Four estimates tested against bounds for the Ising model in a tilted field on an open chain of three sites

The bonds ⟨ij⟩ are 1–2, 2–3. With Pauli matrices, H = Σ J ZᵢZⱼ − Σ h Xᵢ − Σ b Zᵢ. On which side of the lowest eigenvalue E₀ do the usual estimates from three moments of a state φ fall?
  (a) J = −1; h = 4; b = 3; φ is spread over all configurations
  (b) J = 1; h = 3; b = 1; φ is built from a configuration of lowest energy
  (c) J = −1; h = 3; b = 1; φ is built from a configuration of lowest energy

Bounds are rounded outwards (lower ones down, upper ones up), while estimates and Ritz values are rounded to the nearest. Percentages come from the rounded numbers as printed.

(a) No off-diagonal element is positive, so by Perron–Frobenius some ground state is nonnegative and has every symmetry. Up to the site permutation (1 3), the amplitudes (with their weights) are ψ₁ on ↑↑↑ (1), ψ₂ on ↓↑↑ (2), ψ₃ on ↑↓↑ (1), ψ₄ on ↓↓↑ (2), ψ₅ on ↓↑↓ (1), ψ₆ on ↓↓↓ (1). The weight w counts the configurations that share an amplitude. H is symmetric for the squared norm Σ wψ², and ⟨H⟩ = Σ wψ(Hψ)/Σ wψ². On the amplitudes, H acts as
  (Hψ)₁ = −11ψ₁ − 8ψ₂ − 4ψ₃
  (Hψ)₂ = −4ψ₁ − 3ψ₂ − 4ψ₄ − 4ψ₅
  (Hψ)₃ = −4ψ₁ − ψ₃ − 8ψ₄
  (Hψ)₄ = −4ψ₂ − 4ψ₃ + 3ψ₄ − 4ψ₆
  (Hψ)₅ = −8ψ₂ + 5ψ₅ − 4ψ₆
  (Hψ)₆ = −8ψ₄ − 4ψ₅ + 7ψ₆

φ = (1, 1, 1, 1, 1, 1) has Hφ = (−23, −15, −13, −9, −7, −5) and H²φ = (425, 201, 177, 105, 105, 65). Its means of H, H² and H³ are −96/8, 1384/8, −21056/8, so its energy is η = −12, with variance σ² = 29 and third central moment κ = 140. In the span of φ and Hφ, the Ritz values are η + y ± √(y² + σ²) with y = κ/(2σ²), here −278/29 ± √(4900/841 + 29) ≈ −15.488, −3.685, and φ's squared overlap with the lower state is p = [1 + y/√(y² + σ²)]/2 ≈ 0.705.

For any positive ψ, the lowest level is a weighted average of the entry-by-entry ratios Hψ/ψ, as the overlap of ψ with that nonnegative ground state shows. So the least ratio is a lower bound (Barta), while ⟨H⟩ is an upper bound. ψ = (51, 22, 19, 10, 10, 6) gives Hψ = (−813, −350, −303, −158, −150, −78), with ratios of about −15.94, −15.91, −15.95, −15.8, −15, −13. The least gives E₀ ≥ −303/19 ≥ −15.9474, and ⟨H⟩ = (−41463 − 15400 − 5757 − 3160 − 1500 − 468)/(2601 + 968 + 361 + 200 + 100 + 36) ≤ −15.8809.

Hence −15.9474 ≤ E₀ ≤ −15.8809, a gap of 1.4% of the trial energy's depth below the best unsymmetrized configuration (at −11). Numerically (uncertified) E₀ ≈ −15.8866, so the lower bound has 91% of the slack.

Set against that enclosure, the estimates from φ (with the Ritz values and p unrounded) are
  Weinstein, η − σ: −17.385, below E₀
  Temple, η − σ²/(β − η) with the upper Ritz value for β: −15.488, above E₀
  Davidson, which multiplies the lower Ritz value's gain on η by 2 − p: −16.518, below E₀
  connected moments, η − σ⁴/κ: −18.007, below E₀
Temple's formula has returned the lower Ritz value, an upper bound: it needs a β that is at most the second level.

(b) Now
  (Hψ)₁ = −ψ₁ − 6ψ₂ − 3ψ₃
  (Hψ)₂ = −3ψ₁ − ψ₂ − 3ψ₄ − 3ψ₅
  (Hψ)₃ = −3ψ₁ − 3ψ₃ − 6ψ₄
  (Hψ)₄ = −3ψ₂ − 3ψ₃ + ψ₄ − 3ψ₆
  (Hψ)₅ = −6ψ₂ − ψ₅ − 3ψ₆
  (Hψ)₆ = −6ψ₄ − 3ψ₅ + 5ψ₆

φ = (0, 0, 1, 0, 0, 0) has Hφ = (−3, 0, −3, −3, 0, 0) and H²φ = (12, 18, 36, 6, 0, 18). Its means of H, H² and H³ are −3, 36, −180, so η = −3, with σ² = 27 and κ = 90. The Ritz values are −4/3 ± √(25/9 + 27) ≈ −6.790, 4.124, and p ≈ 0.653.

ψ = (54, 47, 59, 37, 42, 24) gives Hψ = (−513, −446, −561, −353, −396, −228), with ratios of about −9.5, −9.49, −9.51, −9.54, −9.43, −9.5. The least gives E₀ ≥ −353/37 ≥ −9.5406, and ⟨H⟩ = (−27702 − 41924 − 33099 − 26122 − 16632 − 5472)/(2916 + 4418 + 3481 + 2738 + 1764 + 576) ≤ −9.4979.

Hence −9.5406 ≤ E₀ ≤ −9.4979, a gap of 0.66% of the trial energy's depth below the best unsymmetrized configuration (at −3). Numerically E₀ ≈ −9.4981, so the lower bound has over 99% of the slack.

Set against that enclosure, the estimates from φ (with the Ritz values and p unrounded) are
  Weinstein: −8.196, above E₀
  Temple: −6.790, above E₀
  Davidson: −8.107, above E₀
  connected moments: −11.100, below E₀
Weinstein's interval η ± σ always holds some level, but here not the lowest.

(c) Now
  (Hψ)₁ = −5ψ₁ − 6ψ₂ − 3ψ₃
  (Hψ)₂ = −3ψ₁ − ψ₂ − 3ψ₄ − 3ψ₅
  (Hψ)₃ = −3ψ₁ + ψ₃ − 6ψ₄
  (Hψ)₄ = −3ψ₂ − 3ψ₃ + ψ₄ − 3ψ₆
  (Hψ)₅ = −6ψ₂ + 3ψ₅ − 3ψ₆
  (Hψ)₆ = −6ψ₄ − 3ψ₅ + ψ₆

φ = (1, 0, 0, 0, 0, 0) has Hφ = (−5, −3, −3, 0, 0, 0) and H²φ = (52, 18, 12, 18, 18, 0). Its means of H, H² and H³ are −5, 52, −404, so η = −5, with σ² = 27 and κ = 126. The Ritz values are −8/3 ± √(49/9 + 27) ≈ −8.363, 3.029, and p ≈ 0.705.

ψ = (55, 32, 27, 21, 19, 17) gives Hψ = (−548, −317, −264, −207, −186, −166), with ratios of about −9.96, −9.91, −9.78, −9.86, −9.79, −9.76. The least gives E₀ ≥ −548/55 ≥ −9.9637, and ⟨H⟩ = (−30140 − 20288 − 7128 − 8694 − 3534 − 2822)/(3025 + 2048 + 729 + 882 + 361 + 289) ≤ −9.8999.

Hence −9.9637 ≤ E₀ ≤ −9.8999, a gap of 1.3% of the trial energy's depth below the best unsymmetrized configuration (at −5). Numerically E₀ ≈ −9.9006, so the lower bound has 99% of the slack.

Set against that enclosure, the estimates from φ (with the Ritz values and p unrounded) are
  Weinstein: −10.196, below E₀
  Temple: −8.363, above E₀
  Davidson: −9.355, above E₀
  connected moments: −10.786, below E₀